A ground-state bootstrap for a spin-½ chain with XIX, XXZ, ZZ and Z terms

Each site n ∈ ℤ has a spin ½, with Pauli matrices Xₙ, Yₙ, Zₙ, and

H = Σₙ [−XₙXₙ₊₂ + 0.5 XₙXₙ₊₁Zₙ₊₂ + 1.5 ZₙZₙ₊₁ − 0.5 Zₙ].

Without a trial state, bound ⟨XₙXₙ₊₂⟩ and the energy per site, e, in every translation-invariant ground state.

Bounds are rounded outwards (lower ones down, upper ones up). Widths and percentages come from the printed bounds.

A ground state is stationary and no local operator A can lower its energy, so ⟨[H, A]⟩ = 0 and ⟨A†[H, A]⟩ ≥ 0. Here

[H, Xₙ] = 2i(−0.5Yₙ + 1.5Zₙ₋₁Yₙ + 1.5YₙZₙ₊₁ + 0.5Xₙ₋₂Xₙ₋₁Yₙ),
[H, Yₙ] = 2i(0.5Xₙ − 1.5Zₙ₋₁Xₙ − 1.5XₙZₙ₊₁ − Xₙ₋₂Zₙ − ZₙXₙ₊₂ − 0.5Xₙ₋₂Xₙ₋₁Xₙ + 0.5Xₙ₋₁ZₙZₙ₊₁ + 0.5ZₙXₙ₊₁Zₙ₊₂),
[H, Zₙ] = 2i(Xₙ₋₂Yₙ + YₙXₙ₊₂ − 0.5Xₙ₋₁YₙZₙ₊₁ − 0.5YₙXₙ₊₁Zₙ₊₂).

A semidefinite program over locally translation-invariant density matrices on four spins gives only ⟨XₙXₙ₊₂⟩ ≥ −1. Each line adds one equation, or the real part of one inequality, rescaled and with its strings translated to the origin. It was picked for its gain and brevity, from up to 12 violated ones tried at that step. Its value at the previous optimum and the program's new bound follow.
- A = Z₁Z₂: ⟨4X₁X₃ − X₁X₂Z₃⟩ ≥ 0 (was −4.00), and now ⟨XₙXₙ₊₂⟩ ≥ −0.177.
- A = X₂ − iZ₁Y₂: ⟨2Z₁ − 6Z₁Z₂ + 4X₁X₃ − 3Z₁Z₃ − X₁X₂Z₃⟩ ≥ 3 (was 1.06), and now ⟨XₙXₙ₊₂⟩ ≥ −0.160.
- A = X₁Y₂: ⟨X₁X₂ − Y₁Y₂ + Z₁Z₂ − X₁X₃ − 5X₁X₂Z₃ + 3Z₁Y₂Y₃ − 2X₁Z₂X₄ + X₁X₂Y₃Y₄ + X₁Z₂X₃Z₄⟩ = 0 (was 3.68), and now ⟨XₙXₙ₊₂⟩ ≥ −0.126.
- A = Y₁X₂: ⟨X₁X₂ − Y₁Y₂ + Z₁Z₃ + 3Y₁Y₂Z₃ − 5Z₁X₂X₃ − 2X₁Z₃X₄ − X₁X₂X₃X₄⟩ = 0 (was 2.28), and now ⟨XₙXₙ₊₂⟩ ≥ −0.104.

Starting afresh from ⟨XₙXₙ₊₂⟩ ≤ 1:
- A = 3X₂ − iZ₁Y₂: ⟨8Z₁ − 30Z₁Z₂ + 4X₁X₃ − 9Z₁Z₃ − 5X₁X₂Z₃⟩ ≥ 9 (was 4.00), and still ⟨XₙXₙ₊₂⟩ ≤ 1.
- A = 3X₁X₂ + Y₁Y₂: ⟨4Z₁ − 30Z₁Z₂ + 4X₁X₃ + 18Z₁Z₃ − 10X₁X₂Z₃ + 3X₁X₂Z₄⟩ ≥ 0 (was −8.71), and now ⟨XₙXₙ₊₂⟩ ≤ 0.995.
- A = Y₁X₂: ⟨X₁X₂ − Y₁Y₂ + Z₁Z₃ + 3Y₁Y₂Z₃ − 5Z₁X₂X₃ − 2X₁Z₃X₄ − X₁X₂X₃X₄⟩ = 0 (was −1.86), and now ⟨XₙXₙ₊₂⟩ ≤ 0.992.
- A = 2X₁ + 2X₂ − iZ₁Y₂: ⟨13Z₁ − 12X₁X₂ + 24Y₁Y₂ − 54Z₁Z₂ + 8X₁X₃ − 12Z₁Z₃ − 9X₁X₂Z₃⟩ ≥ 12 (was 6.74), and now ⟨XₙXₙ₊₂⟩ ≤ 0.987.

Starting afresh from e ≤ 2.170:
- A = X₂ + 2iY₂ − 2Z₁X₂: ⟨53Z₁ + 4X₁X₂ − 58Z₁Z₂ + 32X₁X₃ − 24Z₁Z₃ − 17X₁X₂Z₃ + 8Y₁Y₂Z₃ + 12Z₁Z₂Z₃⟩ ≥ 28 (was −148.45), and now e ≤ −0.095.
- A = 2X₁X₂ + Y₁Y₂: ⟨Z₁ − 15Z₁Z₂ + 4X₁X₃ + 12Z₁Z₃ − 5X₁X₂Z₃ + 2X₁X₂Z₄⟩ ≥ 0 (was −11.03), and now e ≤ −0.281.
- A = 2X₁ − X₂ − iY₁Z₂: ⟨5Z₁ + 3X₁X₂ − 6Y₁Y₂ − 18Z₁Z₂ + 4X₁X₃ − 6Z₁Z₃ − 4X₁X₂Z₃ − X₁Z₂X₃ − 2X₁X₂Z₄⟩ ≥ 6 (was −3.30), and now e ≤ −0.385.

The state may be averaged over complex conjugation and over the Pauli strings that commute with H, which settles many equations. With the remaining ones that fit the window (for single strings A within it), and the inequalities of all A on k adjacent spins, the bounds are as follows. Widths are those of e, relative to the estimate |e| ≈ 1.62272 from the trial state below.

spins | k | equations | ⟨XₙXₙ₊₂⟩ | e | width / |e| | time
3 | 1 | 0 | −0.448 to 1 | −1.884 to 0.172 | 127% | 0.05 s
4 | 2 | 2 | −0.070 to 0.975 | −1.810 to −0.572 | 76% | 0.07 s
5 | 3 | 10 | 0.034 to 0.769 | −1.648 to −0.920 | 45% | 0.5 s
6 | 3 | 44 | 0.082 to 0.727 | −1.647 to −0.933 | 44% | 5 s

A matrix-product state of bond dimension 32 has ⟨XₙXₙ₊₂⟩ = 0.1903 and proves e ≤ −1.62272. On six spins:

conditions | ⟨XₙXₙ₊₂⟩
equations only | −0.807 to 0.864
equations, k = 1 | −0.198 to 0.864
equations, k = 2 | −0.010 to 0.856
equations, k = 3 | 0.082 to 0.727
e ≤ −1.62272 only | 0.135 to 0.463
equations, k = 3, e ≤ −1.62272 | 0.174 to 0.345

The interval from commutators, of width 0.645, is 2.0 times wider than the one from the trial energy, of width 0.328. On six spins positivity alone gives e ≥ −1.647, and commutators add nothing to these digits. Without a trial state, the best bounds are 0.082 ≤ ⟨XₙXₙ₊₂⟩ ≤ 0.727 and −1.647 ≤ e ≤ −0.933. They come from the first table's row for six spins. The programs' certificates are not printed.